Which types of cubic operator raise the lower bound

Example 1: CoCl⁺ (quartet), in 6-31G

CoCl⁺. Its nuclei are fixed at these points, in Å:
Co 0 0 −0.788
Cl 0 0 1.252
We keep 15 electrons in 26 localized ROHF/6-31G orbitals of the quartet, and freeze 28 core electrons. Filled in Hartree–Fock: 1 = dyz(Co), 2 = dxz(Co), 3 = σ(Co–Cl), 4 = s(Cl), 5 = px(Cl), 6 = py(Cl). Half filled: 7 = dxy(Co), 8 = dx²−y²(Co), 9 = dz²(Co). Empty: 10 = σ*(Co–Cl). Outer (empty, and beyond the valence shells): 11–22 = s, px, py, pz, px′, py′, pz′, dxy, dyz, dz², dxz, dx²−y² on Co; 23–26 = s, px, py, pz on Cl.

H is the Hamiltonian in these orbitals, defined by its integrals rounded to doubles, and E₀ is its lowest quartet energy, in this finite basis and not the continuum. Energies are in millihartree, measured from the Hartree–Fock energy, rounded to −1840.40123 hartree. Hartree–Fock means the solution that our iterations reach, which need not be the lowest. Bounds are proved, rounding errors included, and other numbers are only computed. The bounds are rounded outwards, and the windows between them come from the printed numbers, as do percentages. A solve can stop short of its optimum, usually by under 0.1 millihartree, so two solves of the same program can differ slightly.

A lower bound L comes from a semidefinite program that writes H − L as a sum of squares, plus terms that vanish at this electron number and spin. The P, Q and G conditions supply the squares O†O in which O is a sum of terms a_p a_q (P), of terms a†_p a†_q (Q), or of terms a†_p a_q and a constant (G). The T2′ condition supplies (C + u)†(C + u) + (C + v)(C + v)†, whose three-body parts cancel. Here C is a sum of cubic terms a†_p a_q a_r, and u and v are sums of single annihilators. We take the state with S_z = S, and use the terms of T2′ that change S_z by ½. The dual program minimizes the energy over one- and two-electron density matrices that give the vanishing terms a zero mean and no allowed square a negative one. No real state need have these relaxed density matrices. A square's mean is a quadratic form in its coefficients, so each condition says that this form's matrix has no negative eigenvalue. To write it, we normal-order the terms with respect to Hartree–Fock, and count distinct products of spin-orbital operators as orthonormal.

An upper bound comes from a trial state, for which we try two or more choices of orbitals and starting point, suggested by a rough solve with T2′, and keep the most promising. Apart from the bound, we compute the state's second-order perturbation correction, from a random sample of its terms if there are too many to sum.

A selected-CI trial state of about 1 million determinants in natural orbitals gives E₀ ≤ −174.2, and second-order perturbation theory would lower its energy by 0.64. P, Q and G give E₀ ≥ −237.0, so the window between the bounds is 62.8 wide.

The whole T2′ matrix has rows for 26³ = 17576 index triples pqr. It gives E₀ ≥ −180.5, a window of 6.3. We now build it up by type, with u and v ranging over all orbitals. We sort the orbitals into classes: f = 1–6 (filled); h = 7–9 (half filled); e = 10–26 (empty). A pattern such as e†fe stands for the terms a†_p a_q a_r with p in e, one of q and r in f and the other in e, and ∗ is any orbital. Each round tries adding each of several patterns, and keeps the one that gains most per new triple. We stop after 11 rounds, or sooner if we have 94% of the whole matrix's gain or fewer than three candidates.

Before trying a change, we find the lowest and the fifth-lowest eigenvalue of the enlarged T2′ matrix at the present relaxed density matrices, in thousandths. A negative eigenvalue is a violation, and any above −0.05 is shown as 0.

We consider the patterns with at most one ∗. A round's candidates are those that hold under 45% of all triples and would add something, counting as one any that would add the same triples. If that makes 20 or more, we cut them down to those that would add at least 10% to our triples, or at least 2% of all triples. If there are more than twelve candidates, we make a quick estimate of the lowest eigenvalue with each, and try the seven with the lowest ratio of that to (new triples)^0.6, and four others at random.

Round 1. We try 11 of the 32 candidates.
pattern | new triples | lowest eigenvalue | fifth
f†fh | 216 | −22.0 | −2.0
f†hh | 54 | −6.9 | 0
f†h∗ | 882 | −25.5 | −4.7
f†ee | 1734 | −4.5 | 0
h†fh | 108 | −31.6 | 0
h†f∗ | 828 | −38.3 | −2.1
h†h∗ | 441 | −32.2 | −0.3
h†ee | 867 | 0 | 0
e†h∗ | 2499 | −2.6 | −1.6
e†ee | 4913 | −1.4 | −0.7
∗†fh | 936 | −35.0 | −20.7
Gains (here and below, from the unrounded bounds), largest first: e†h∗ 3.5, ∗†fh 1.3, f†ee 1.1, h†f∗ 1.0, h†h∗ 0.72, h†fh 0.70, f†h∗ 0.70, f†fh 0.46, e†ee 0.20, f†hh 0.05, h†ee 0.00.
We add h†fh, which makes 108 triples and gives E₀ ≥ −236.3, a window of 62.1.

Round 2, with h†fh. We try 11 of the 31 candidates.
pattern | new triples | lowest eigenvalue | fifth
f†ff | 216 | −16.2 | −2.2
f†fh | 216 | −21.4 | −0.5
f†fe | 1224 | −6.2 | −2.3
f†f∗ | 1656 | −33.3 | −11.9
f†hh | 54 | −54.8 | −5.1
f†h∗ | 882 | −58.7 | −8.1
f†e∗ | 3570 | −15.2 | −8.1
h†he | 306 | −0.4 | 0
e†ee | 4913 | −1.5 | −1.1
∗†fh | 828 | −22.1 | −2.5
∗†hh | 234 | −55.1 | −5.2
Gains, largest first: f†e∗ 5.3, f†f∗ 4.8, f†h∗ 2.6, ∗†hh 2.4, f†hh 2.1, f†ff 1.2, f†fe 1.1, ∗†fh 0.63, f†fh 0.36, e†ee 0.30, h†he 0.02.
We add f†hh, which makes 162 triples and gives E₀ ≥ −234.2, a window of 60.0.

Round 3, with h†fh and f†hh. We try 11 of the 30 candidates.
pattern | new triples | lowest eigenvalue | fifth
f†ff | 216 | −17.7 | −2.0
f†fh | 216 | −16.6 | −2.1
f†fe | 1224 | −7.2 | −2.5
f†f∗ | 1656 | −30.0 | −11.4
f†h∗ | 828 | −21.1 | −2.4
h†ff | 108 | −5.0 | 0
h†f∗ | 720 | −6.5 | −2.3
e†fh | 612 | −2.0 | −0.4
e†h∗ | 2499 | −5.2 | −2.6
∗†ff | 936 | −20.2 | −6.6
∗†fh | 828 | −17.5 | −3.5
Gains, largest first: ∗†ff 6.4, f†f∗ 5.2, e†h∗ 5.2, f†ff 1.4, f†fe 1.1, ∗†fh 0.81, f†h∗ 0.54, h†f∗ 0.48, h†ff 0.32, f†fh 0.24, e†fh 0.24.
We add ∗†ff, which makes 1098 triples and gives E₀ ≥ −227.8, a window of 53.6.

Round 4, with h†fh, f†hh and ∗†ff. We try 11 of the 24 candidates.
pattern | new triples | lowest eigenvalue | fifth
f†fh | 216 | −12.9 | −3.9
f†fe | 1224 | −4.4 | −3.1
f†f∗ | 1440 | −16.7 | −7.2
f†he | 612 | −1.6 | −0.5
f†h∗ | 828 | −15.6 | −5.1
h†h∗ | 333 | −4.7 | −1.8
h†ee | 867 | −3.5 | −0.4
e†hh | 153 | −2.4 | −1.9
e†he | 1734 | −3.7 | −2.4
∗†fh | 828 | −14.5 | −7.5
∗†hh | 180 | −3.1 | −1.9
Gains, largest first: ∗†fh 8.4, f†f∗ 6.1, f†fe 4.6, f†h∗ 2.1, e†he 2.1, h†h∗ 1.6, ∗†hh 1.5, f†fh 1.4, e†hh 1.3, h†ee 0.63, f†he 0.59.
We add ∗†fh, which makes 1926 triples and gives E₀ ≥ −219.4, a window of 45.2.

Round 5, with h†fh, f†hh, ∗†ff and ∗†fh. We try 11 of the 19 candidates.
pattern | new triples | lowest eigenvalue | fifth
f†fe | 1224 | −4.4 | −3.3
f†he | 612 | −2.0 | −1.3
f†e∗ | 3570 | −11.1 | −7.0
h†hh | 27 | −13.4 | −0.5
h†he | 306 | −5.8 | −2.4
h†h∗ | 333 | −13.9 | −3.1
e†hh | 153 | −5.8 | −4.2
e†h∗ | 1887 | −7.9 | −4.9
e†ee | 4913 | −4.3 | −2.7
∗†hh | 180 | −13.9 | −4.8
∗†ee | 7514 | −8.6 | −5.1
Gains, largest first: e†h∗ 16.1, ∗†hh 13.9, e†hh 11.5, f†e∗ 9.3, ∗†ee 8.9, e†ee 5.5, f†fe 4.9, h†h∗ 3.8, h†he 2.7, f†he 0.94, h†hh 0.77.
We add ∗†hh, which makes 2106 triples and gives E₀ ≥ −205.5, a window of 31.3.

Round 6, with h†fh, f†hh, ∗†ff, ∗†fh and ∗†hh. We try 11 of the 14 candidates.
pattern | new triples | lowest eigenvalue | fifth
f†fe | 1224 | −4.7 | −3.4
f†e∗ | 3570 | −11.5 | −6.3
h†he | 306 | −4.3 | −1.6
h†ee | 867 | −1.0 | −0.7
h†e∗ | 1785 | −5.3 | −2.8
e†fe | 3468 | −7.8 | −5.5
e†he | 1734 | −11.2 | −4.9
e†ee | 4913 | −4.0 | −2.1
∗†fe | 5304 | −11.2 | −6.9
∗†he | 2652 | −11.4 | −5.7
∗†ee | 7514 | −6.8 | −4.1
Gains, largest first: ∗†fe 16.0, e†fe 9.9, f†e∗ 9.6, ∗†he 7.0, ∗†ee 6.9, f†fe 5.7, e†he 4.8, e†ee 3.7, h†e∗ 3.6, h†he 1.9, h†ee 0.32.
We add h†he, which makes 2412 triples and gives E₀ ≥ −203.6, a window of 29.4.

Round 7, with h†fh, f†hh, ∗†ff, ∗†fh, ∗†hh and h†he. We try 11 of the 13 candidates.
pattern | new triples | lowest eigenvalue | fifth
f†fe | 1224 | −5.8 | −4.1
f†he | 612 | −1.8 | −0.4
f†ee | 1734 | −5.2 | −2.2
f†e∗ | 3570 | −12.3 | −6.9
h†fe | 612 | −2.4 | −1.1
h†ee | 867 | −1.6 | −0.9
e†fe | 3468 | −7.4 | −5.3
e†he | 1734 | −8.4 | −4.8
e†ee | 4913 | −3.5 | −1.8
∗†fe | 5304 | −11.0 | −6.8
∗†he | 2346 | −8.5 | −5.1
Gains, largest first: ∗†fe 15.7, e†fe 9.8, f†e∗ 9.5, f†fe 5.6, ∗†he 5.1, e†he 4.1, e†ee 3.2, f†ee 2.1, h†fe 1.2, f†he 0.93, h†ee 0.37.
We add f†fe, which makes 3636 triples and gives E₀ ≥ −197.9, a window of 23.7.

Round 8, with h†fh, f†hh, ∗†ff, ∗†fh, ∗†hh, h†he and f†fe.
pattern | new triples | lowest eigenvalue | fifth
f†he | 612 | −1.7 | −0.6
f†ee | 1734 | −6.0 | −2.6
f†e∗ | 2346 | −7.2 | −2.8
h†fe | 612 | −1.7 | −0.8
h†ee | 867 | −1.4 | −0.8
h†e∗ | 1479 | −1.8 | −1.6
e†fe | 3468 | −5.1 | −3.2
e†he | 1734 | −4.9 | −2.8
e†ee | 4913 | −3.3 | −1.5
∗†fe | 4080 | −5.6 | −3.6
∗†he | 2346 | −5.1 | −3.5
∗†ee | 7514 | −8.2 | −3.9
Gains, largest first: ∗†fe 10.1, e†fe 8.8, ∗†ee 7.3, ∗†he 5.1, f†e∗ 3.9, e†he 3.9, e†ee 2.9, f†ee 2.7, h†e∗ 1.8, h†fe 1.3, f†he 1.2, h†ee 0.40.
We add e†fe, which makes 7104 triples and gives E₀ ≥ −189.1, a window of 14.9.

Round 9, with h†fh, f†hh, ∗†ff, ∗†fh, ∗†hh, h†he, f†fe and e†fe.
pattern | new triples | lowest eigenvalue | fifth
f†he | 612 | −1.1 | −0.3
f†ee | 1734 | −1.9 | −0.6
f†e∗ | 2346 | −2.9 | −0.9
h†fe | 612 | −1.2 | −0.4
h†ee | 867 | −0.6 | −0.3
h†e∗ | 1479 | −1.2 | −0.6
e†he | 1734 | −3.1 | −2.2
e†ee | 4913 | −1.8 | −1.0
∗†he | 2346 | −3.2 | −2.4
∗†ee | 7514 | −3.7 | −1.9
Gains, largest first: ∗†he 4.4, ∗†ee 4.4, e†he 3.5, f†e∗ 2.8, e†ee 2.1, f†ee 1.9, h†e∗ 1.6, h†fe 1.2, f†he 1.1, h†ee 0.39.
We add e†he, which makes 8838 triples and gives E₀ ≥ −185.6, a window of 11.4.

Round 10, with h†fh, f†hh, ∗†ff, ∗†fh, ∗†hh, h†he, f†fe, e†fe and e†he.
pattern | new triples | lowest eigenvalue | fifth
f†he | 612 | −0.9 | −0.2
f†ee | 1734 | −1.7 | −0.5
f†e∗ | 2346 | −2.5 | −0.6
h†fe | 612 | −0.3 | −0.2
h†ee | 867 | −0.5 | −0.3
h†e∗ | 1479 | −0.6 | −0.5
e†ee | 4913 | −1.7 | −1.1
∗†ee | 7514 | −2.3 | −1.7
Gains, largest first: ∗†ee 3.7, f†e∗ 2.6, f†ee 1.8, e†ee 1.7, h†e∗ 1.1, f†he 0.88, h†fe 0.78, h†ee 0.27.
We add f†he, which makes 9450 triples and gives E₀ ≥ −184.7, a window of 10.5.

Round 11, with h†fh, f†hh, ∗†ff, ∗†fh, ∗†hh, h†he, f†fe, e†fe, e†he and f†he.
pattern | new triples | lowest eigenvalue | fifth
f†ee | 1734 | −1.7 | −0.4
h†fe | 612 | −0.2 | −0.2
h†ee | 867 | −0.6 | −0.4
h†e∗ | 1479 | −0.6 | −0.5
e†ee | 4913 | −1.5 | −0.9
∗†ee | 7514 | −2.3 | −1.6
Gains, largest first: ∗†ee 3.6, f†ee 1.8, e†ee 1.6, h†e∗ 1.1, h†fe 0.68, h†ee 0.34.
We add h†fe, which makes 10062 triples and gives E₀ ≥ −184.0, a window of 9.8.

So 57% of the triples gain 53.0 of the possible 56.5, or 94%.

Example 2: CoC at 1.58 Å (quartet), in 6-31G*

The definitions and methods carry over from above, with every symbol now referring to this example.

CoC, with its nuclei 1.58 Å apart along z. We keep 13 electrons in 38 localized ROHF/6-31G* orbitals of the quartet, and freeze 20 core electrons. Filled in Hartree–Fock: 1 = dyz(Co), 2 = dx²−y²(Co), 3 = dxz(Co), 4 = σ(Co–C), 5 = s(C). Half filled: 6 = sd(Co), 7 = dxy(Co), 8 = py(C). Empty: 9 = πx*(Co–C), 10 = σ*(Co–C). Outer (empty, and beyond the valence shells): 11–29 = s, px, py, pz, px′, py′, pz′, dxy, dyz, dz², dxz, dx²−y², f−3, f−2, f−1, f+0, f+1, f+2, f+3 on Co; 30–38 = s, px, py, pz, dxy, dyz, dz², dxz, dx²−y² on C.

Energies are in millihartree, measured from the Hartree–Fock energy, rounded to −1418.71698 hartree.

A selected-CI trial state of about 500,000 determinants in natural orbitals gives E₀ ≤ −442.9, and second-order perturbation theory would lower its energy by 20.0. P, Q and G give E₀ ≥ −606.5, so the window between the bounds is 163.6 wide.

The whole T2′ matrix has rows for 38³ = 54872 index triples pqr. It gives E₀ ≥ −481.6, a window of 38.7. We now build it up by type, with u and v ranging over all orbitals. We sort the orbitals into classes: f = 1–5 (filled); h = 6–8 (half filled); e = 9, 10 (empty valence); o = 11–38 (outer). A pattern such as o†fo stands for the terms a†_p a_q a_r with p in o, one of q and r in f and the other in o, and ∗ is any orbital.

We consider the patterns with at most one ∗.

Round 1. We try 11 of the 64 candidates.
pattern | new triples | lowest eigenvalue | fifth
f†f∗ | 1775 | −24.5 | −12.1
f†h∗ | 1095 | −15.1 | −2.5
f†e∗ | 740 | −12.3 | 0
h†fh | 90 | 0 | 0
h†f∗ | 1065 | −9.9 | 0
h†h∗ | 657 | −3.9 | 0
o†he | 336 | 0 | 0
∗†ff | 950 | −2.7 | −1.7
∗†fh | 1140 | −27.2 | −14.3
∗†fe | 760 | −8.9 | −1.9
∗†he | 456 | 0 | 0
Gains (here and below, from the unrounded bounds), largest first: f†f∗ 1.0, ∗†ff 0.86, ∗†fh 0.68, f†h∗ 0.20, f†e∗ 0.14, ∗†fe 0.02, h†fh 0.00, h†f∗ 0.00, h†h∗ 0.00, o†he 0.00, ∗†he 0.00.
We add ∗†ff, which makes 950 triples and gives E₀ ≥ −605.6, a window of 162.7.

Round 2, with ∗†ff. We try 11 of the 46 candidates.
pattern | new triples | lowest eigenvalue | fifth
f†fh | 150 | −20.1 | −10.5
f†fe | 100 | −10.6 | −5.2
f†fo | 1400 | −4.0 | −1.7
f†oo | 3920 | −2.9 | −0.6
h†fo | 840 | −3.1 | −0.6
h†h∗ | 657 | −34.7 | −15.9
e†ho | 336 | −2.2 | −0.3
e†h∗ | 438 | −32.8 | −6.3
e†e∗ | 296 | −17.8 | −4.2
∗†fh | 1140 | −64.2 | −48.0
∗†fe | 760 | −33.5 | −15.6
Gains, largest first: ∗†fh 18.0, ∗†fe 5.5, h†h∗ 2.6, f†fh 1.5, e†h∗ 1.4, e†e∗ 1.0, f†fe 0.67, f†fo 0.53, h†fo 0.21, e†ho 0.08, f†oo 0.05.
We add ∗†fh, which makes 2090 triples and gives E₀ ≥ −587.6, a window of 144.7.

Round 3, with ∗†ff and ∗†fh. We try 11 of the 40 candidates.
pattern | new triples | lowest eigenvalue | fifth
h†h∗ | 567 | −24.2 | −9.8
h†e∗ | 444 | −20.4 | −9.8
h†oo | 2352 | −3.9 | −1.3
e†f∗ | 600 | −19.7 | −9.7
e†ho | 336 | −4.6 | −2.6
e†h∗ | 378 | −20.4 | −10.9
e†e∗ | 296 | −19.2 | −11.4
∗†fe | 760 | −33.3 | −23.0
∗†fo | 10640 | −16.4 | −14.6
∗†hh | 342 | −29.5 | −15.7
∗†he | 456 | −23.3 | −13.6
Gains, largest first: ∗†fo 18.6, ∗†fe 18.2, ∗†hh 14.3, ∗†he 6.0, e†e∗ 4.5, e†f∗ 4.2, h†e∗ 3.7, h†h∗ 3.6, e†h∗ 3.6, e†ho 0.76, h†oo 0.31.
We add ∗†hh, which makes 2432 triples and gives E₀ ≥ −573.3, a window of 130.4.

Round 4, with ∗†ff, ∗†fh and ∗†hh. We try 11 of the 37 candidates.
pattern | new triples | lowest eigenvalue | fifth
f†fo | 1400 | −5.5 | −3.2
f†e∗ | 740 | −25.8 | −19.1
h†e∗ | 444 | −15.9 | −8.8
h†o∗ | 4032 | −9.9 | −4.6
e†fo | 560 | −6.3 | −5.3
e†f∗ | 600 | −18.0 | −9.8
e†h∗ | 360 | −14.3 | −6.4
e†e∗ | 296 | −20.5 | −12.9
o†e∗ | 4144 | −15.4 | −10.3
∗†fe | 760 | −32.9 | −23.9
∗†he | 456 | −21.2 | −13.4
Gains, largest first: o†e∗ 22.8, ∗†fe 20.1, ∗†he 8.4, f†e∗ 7.4, e†e∗ 5.4, e†f∗ 5.2, h†o∗ 4.0, h†e∗ 3.9, f†fo 2.8, e†fo 2.6, e†h∗ 2.4.
We add ∗†fe, which makes 3192 triples and gives E₀ ≥ −553.3, a window of 110.4.

Round 5, with ∗†ff, ∗†fh, ∗†hh and ∗†fe. We try 11 of the 30 candidates.
pattern | new triples | lowest eigenvalue | fifth
f†ho | 840 | −5.3 | −2.4
f†h∗ | 900 | −11.8 | −9.0
f†e∗ | 640 | −17.7 | −9.0
h†h∗ | 540 | −16.4 | −7.4
h†e∗ | 384 | −12.7 | −7.5
e†fo | 560 | −5.8 | −3.4
e†h∗ | 360 | −11.3 | −4.0
o†he | 336 | −9.2 | −5.8
o†ho | 4704 | −9.3 | −6.9
o†h∗ | 5040 | −13.0 | −9.6
∗†he | 456 | −24.2 | −16.8
Gains, largest first: o†h∗ 17.2, ∗†he 15.5, o†he 9.7, o†ho 9.6, f†e∗ 5.1, f†h∗ 4.2, h†h∗ 3.6, e†fo 2.9, h†e∗ 2.8, e†h∗ 2.7, f†ho 1.9.
We add ∗†he, which makes 3648 triples and gives E₀ ≥ −537.7, a window of 94.8.

Round 6, with ∗†ff, ∗†fh, ∗†hh, ∗†fe and ∗†he. We try 11 of the 21 candidates.
pattern | new triples | lowest eigenvalue | fifth
f†fo | 1400 | −5.4 | −3.2
f†ho | 840 | −5.9 | −2.5
f†eo | 560 | −5.0 | −3.0
f†e∗ | 580 | −12.2 | −3.9
f†o∗ | 6720 | −21.3 | −12.4
h†fo | 840 | −4.0 | −2.1
h†o∗ | 4032 | −10.6 | −6.1
e†fo | 560 | −5.4 | −3.4
o†ho | 4704 | −13.4 | −7.1
∗†ho | 6384 | −17.7 | −11.2
∗†eo | 4256 | −9.1 | −7.1
Gains, largest first: ∗†ho 14.3, f†o∗ 12.4, ∗†eo 9.1, o†ho 8.5, h†o∗ 6.7, f†fo 3.9, f†e∗ 3.5, e†fo 3.3, f†ho 2.6, h†fo 2.5, f†eo 2.1.
We add f†e∗, which makes 4228 triples and gives E₀ ≥ −534.3, a window of 91.4.

Round 7, with ∗†ff, ∗†fh, ∗†hh, ∗†fe, ∗†he and f†e∗. We try 11 of the 19 candidates.
pattern | new triples | lowest eigenvalue | fifth
f†fo | 1400 | −6.3 | −2.9
f†ho | 840 | −7.5 | −2.8
f†o∗ | 6160 | −19.7 | −10.0
h†ho | 504 | −3.7 | −1.6
h†oo | 2352 | −3.5 | −2.2
e†fo | 560 | −5.3 | −2.2
e†o∗ | 2688 | −9.3 | −4.4
o†ho | 4704 | −13.7 | −6.9
o†eo | 3136 | −7.4 | −3.2
o†oo | 21952 | −4.8 | −2.7
∗†ho | 6384 | −18.6 | −11.3
Gains, largest first: ∗†ho 15.4, f†o∗ 11.8, o†ho 8.8, o†oo 7.6, e†o∗ 6.2, o†eo 5.6, f†fo 4.0, f†ho 3.4, e†fo 2.9, h†ho 2.0, h†oo 1.7.
We add e†fo, which makes 4788 triples and gives E₀ ≥ −531.4, a window of 88.5.

Round 8, with ∗†ff, ∗†fh, ∗†hh, ∗†fe, ∗†he, f†e∗ and e†fo. We try 11 of the 18 candidates.
pattern | new triples | lowest eigenvalue | fifth
f†fo | 1400 | −5.0 | −2.7
f†ho | 840 | −6.0 | −2.1
f†o∗ | 6160 | −17.0 | −9.0
h†ho | 504 | −3.0 | −1.4
h†oo | 2352 | −3.1 | −2.0
e†oo | 1568 | −1.4 | −0.6
o†ho | 4704 | −13.9 | −6.6
o†e∗ | 3248 | −9.7 | −4.0
∗†fo | 10080 | −17.1 | −11.3
∗†ho | 6384 | −17.9 | −10.4
∗†eo | 3696 | −8.3 | −4.1
Gains, largest first: ∗†fo 22.0, ∗†ho 14.8, f†o∗ 11.1, o†ho 8.7, o†e∗ 7.8, ∗†eo 7.5, f†fo 3.8, f†ho 3.1, h†ho 1.9, h†oo 1.6, e†oo 0.87.
We add h†ho, which makes 5292 triples and gives E₀ ≥ −529.5, a window of 86.6.

Round 9, with ∗†ff, ∗†fh, ∗†hh, ∗†fe, ∗†he, f†e∗, e†fo and h†ho. We try 11 of the 17 candidates.
pattern | new triples | lowest eigenvalue | fifth
f†fo | 1400 | −4.7 | −2.7
f†ho | 840 | −6.0 | −1.7
f†o∗ | 6160 | −16.6 | −7.7
e†oo | 1568 | −1.5 | −0.7
e†o∗ | 2128 | −4.9 | −2.4
o†fo | 7840 | −12.8 | −7.9
o†ho | 4704 | −11.0 | −5.9
o†eo | 3136 | −7.6 | −3.1
o†e∗ | 3248 | −9.8 | −4.1
∗†fo | 10080 | −16.3 | −10.3
∗†ho | 5880 | −13.3 | −8.3
Gains, largest first: ∗†fo 21.9, o†fo 16.4, ∗†ho 12.9, f†o∗ 11.4, o†ho 8.6, o†e∗ 7.9, o†eo 5.3, f†fo 4.0, e†o∗ 3.3, f†ho 3.0, e†oo 0.89.
We add f†ho, which makes 6132 triples and gives E₀ ≥ −526.5, a window of 83.6.

Round 10, with ∗†ff, ∗†fh, ∗†hh, ∗†fe, ∗†he, f†e∗, e†fo, h†ho and f†ho. We try 11 of the 16 candidates.
pattern | new triples | lowest eigenvalue | fifth
f†fo | 1400 | −4.6 | −2.5
f†o∗ | 5320 | −10.8 | −6.4
h†oo | 2352 | −3.1 | −2.0
e†o∗ | 2128 | −4.5 | −2.2
o†fo | 7840 | −12.1 | −7.3
o†ho | 4704 | −10.2 | −5.5
o†eo | 3136 | −7.3 | −3.0
o†e∗ | 3248 | −9.5 | −3.9
o†oo | 21952 | −5.0 | −2.6
∗†fo | 10080 | −14.6 | −9.5
∗†ho | 5040 | −11.2 | −5.7
Gains, largest first: ∗†fo 20.9, o†fo 16.1, ∗†ho 10.0, o†ho 8.9, f†o∗ 8.5, o†e∗ 8.0, o†oo 7.9, o†eo 5.4, f†fo 3.8, e†o∗ 3.3, h†oo 1.9.
We add f†fo, which makes 7532 triples and gives E₀ ≥ −522.7, a window of 79.8.

Round 11, with ∗†ff, ∗†fh, ∗†hh, ∗†fe, ∗†he, f†e∗, e†fo, h†ho, f†ho and f†fo. We try 11 of the 14 candidates.
pattern | new triples | lowest eigenvalue | fifth
f†oo | 3920 | −7.1 | −4.4
h†fo | 840 | −2.7 | −1.3
h†oo | 2352 | −3.0 | −1.9
e†o∗ | 2128 | −4.6 | −2.3
o†fo | 7840 | −7.2 | −5.6
o†ho | 4704 | −8.2 | −4.5
o†eo | 3136 | −7.0 | −2.7
o†e∗ | 3248 | −9.4 | −3.6
o†oo | 21952 | −4.8 | −2.3
∗†ho | 5040 | −9.1 | −5.0
∗†eo | 3696 | −7.9 | −3.6
Gains, largest first: o†fo 15.1, ∗†ho 9.6, o†ho 8.6, o†oo 8.0, o†e∗ 7.9, ∗†eo 7.8, o†eo 5.4, f†oo 4.7, e†o∗ 3.7, h†fo 2.2, h†oo 1.8.
We add h†fo, which makes 8372 triples and gives E₀ ≥ −520.5, a window of 77.6.

So 15% of the triples gain 86.0 of the possible 124.9, or 69%.